Casimir inequalities for a spin-½ Heisenberg strip with four sites, three squares and one pendant spin per cell

Each cell n ∈ ℤ has spins aₙ, bₙ, cₙ and dₙ of length ½ (ħ = 1), and

H = Σₙ [4 (aₙ·bₙ + aₙ·cₙ + dₙ·aₙ₊₁ + cₙ·dₙ) + 3 (cₙ·cₙ₊₁ + dₙ·dₙ₊₁)].

Bound the ground-state energy per cell, e, in exact rationals by adding angular momenta.

Bounds and percentage ranges are rounded outwards (lower ends down, upper ends up), but a fraction's decimal after ≈ is rounded to the nearest. The gap and percentages come from the printed bounds.

Averaged over n, let x = ⟨aₙ·bₙ⟩, y = ⟨aₙ·cₙ + dₙ·aₙ₊₁⟩/2, z = ⟨cₙ·dₙ⟩ and u = ⟨cₙ·cₙ₊₁ + dₙ·dₙ₊₁⟩/2, so that e = 4x + 8y + 4z + 6u. A block here is two groups of spins, with one coupling inside each and one between them. The pairs in a group of total length A add up to [A(A + 1) − Σs(s + 1)]/2, and groups of lengths A ≥ B have a scalar product in [−B(A + 1), AB]. A block's lowest level, averaged over its images under the lattice's symmetries, is a linear inequality on the means, and a linear program combines these.

Single bonds give x ≥ −3/4, y ≥ −3/4, z ≥ −3/4 and u ≥ −3/4, so e ≥ −3 − 6 − 3 − 9/2 = −33/2 = −16.5.

Blocks of three spins:
- a₁·(b₁ + c₁) ≥ −½×(1 + 1), so x + y ≥ −1 (the last optimum had −3/2).
- a₂·(d₁ + c₂) ≥ −½×(1 + 1), so y ≥ −1/2 (was −3/4).
- c₁·(d₁ + c₂) ≥ −½×(1 + 1), so z + u ≥ −1 (was −3/2).
- c₂·(c₁ + c₃) ≥ −½×(1 + 1), so u ≥ −1/2 (was −3/4).
Then e = 4(x + y) + 4y + 4(z + u) + 2u ≥ −4 − 2 − 4 − 1 = −11. An optimal point is x = −1/2, y = −1/2, z = −1/2, u = −1/2.

Blocks of four spins:
- a₂·(d₁ + b₂ + c₂) ≥ −½×(3/2 + 1), so x + 2y ≥ −5/4 (was −3/2).
- d₁·(c₁ + a₂ + d₂) ≥ −½×(3/2 + 1), so y + z + u ≥ −5/4 (was −3/2).
- c₂·(c₁ + d₂ + c₃) ≥ −½×(3/2 + 1), so z + 2u ≥ −5/4 (was −3/2).
Then e = 2(x + y) + 2(x + 2y) + 2(y + z + u) + 2(z + 2u) ≥ −2 − 5/2 − 5/2 − 5/2 = −19/2 = −9.5. An optimal point is x = −3/4, y = −1/4, z = −3/4, u = −1/4. Such blocks of five or six gain nothing in x, y, z and u alone.

All two-group blocks of up to six among nine consecutive spins (ordered a₁, b₁, c₁, d₁, a₂, …), with 21 unknowns, stay at −19/2.

From above, take products of blocks in which two groups at full length are coupled to their least total spin. The projection theorem gives the moments, and a bond between blocks has their product. Periods of 1 and 2 cells were searched.
- Single spins, repeated every two cells: point a₁, d₁, b₂, c₂ up and b₁, c₁, a₂, d₂ down. Then x = −1/4, y = −1/4, z = −1/4 and u = −1/4, so e ≤ −11/2 = −5.5.
- Pairs, repeated every cell: couple a₁ with b₁ to a singlet, so that ⟨a₁·b₁⟩ = −3/4; likewise c₁ with d₁. Then x = −3/4, y = 0, z = −3/4 and u = 0, so e ≤ −6.
- Up to five spins, repeated every two cells: couple d₁ + b₂ + c₂ (spin 3/2) with a₂ to total spin 1, pointing down, so that, for example, ⟨d₁·a₂⟩ = −5/12, ⟨dᶻ₁⟩ = −5/12 and ⟨aᶻ₂⟩ = 1/4; likewise d₂ + b₃ + c₃ with a₃, pointing up. Then x = −5/12, y = −5/12, z = −25/144 and u = −25/144, so e ≤ −485/72 ≈ −6.7361.

Numerically, weighted clusters of 13 spins certify e ≥ −8.360 (0.6 s for the best cluster tried), and a matrix-product state of bond dimension 32 certifies e ≤ −8.128 (1 s). The gap between the rational bounds −19/2 and −485/72 is 2.76, about 34% of |e| ≈ 8.128. By the numerical bounds, the rational lower bound's own error is 41 to 50% of that gap.

The matrix-product state has x = −0.5773, y = −0.2940, z = −0.4332 and u = −0.2891 (uncertified). Its excess over −19/2 is the sum of each inequality's slack times its multiplier:

inequality | slack | multiplier | product
x + y ≥ −1 | 0.1287 | 2 | 0.2574
x + 2y ≥ −5/4 | 0.0847 | 2 | 0.1694
y + z + u ≥ −5/4 | 0.2337 | 2 | 0.4674
z + 2u ≥ −5/4 | 0.2386 | 2 | 0.4772

These products, from the rounded means, add up to 1.3714.

With coupling J on the u bonds, e = 4x + 8y + 4z + 2Ju. The inequalities above give:

J | optimal x, y, z, u | e ≥
0 to 4 | −3/4, −1/4, −3/4, −1/4 | −8 − (1/2)J
4 to 16 | −3/4, −1/4, −1/4, −1/2 | −6 − J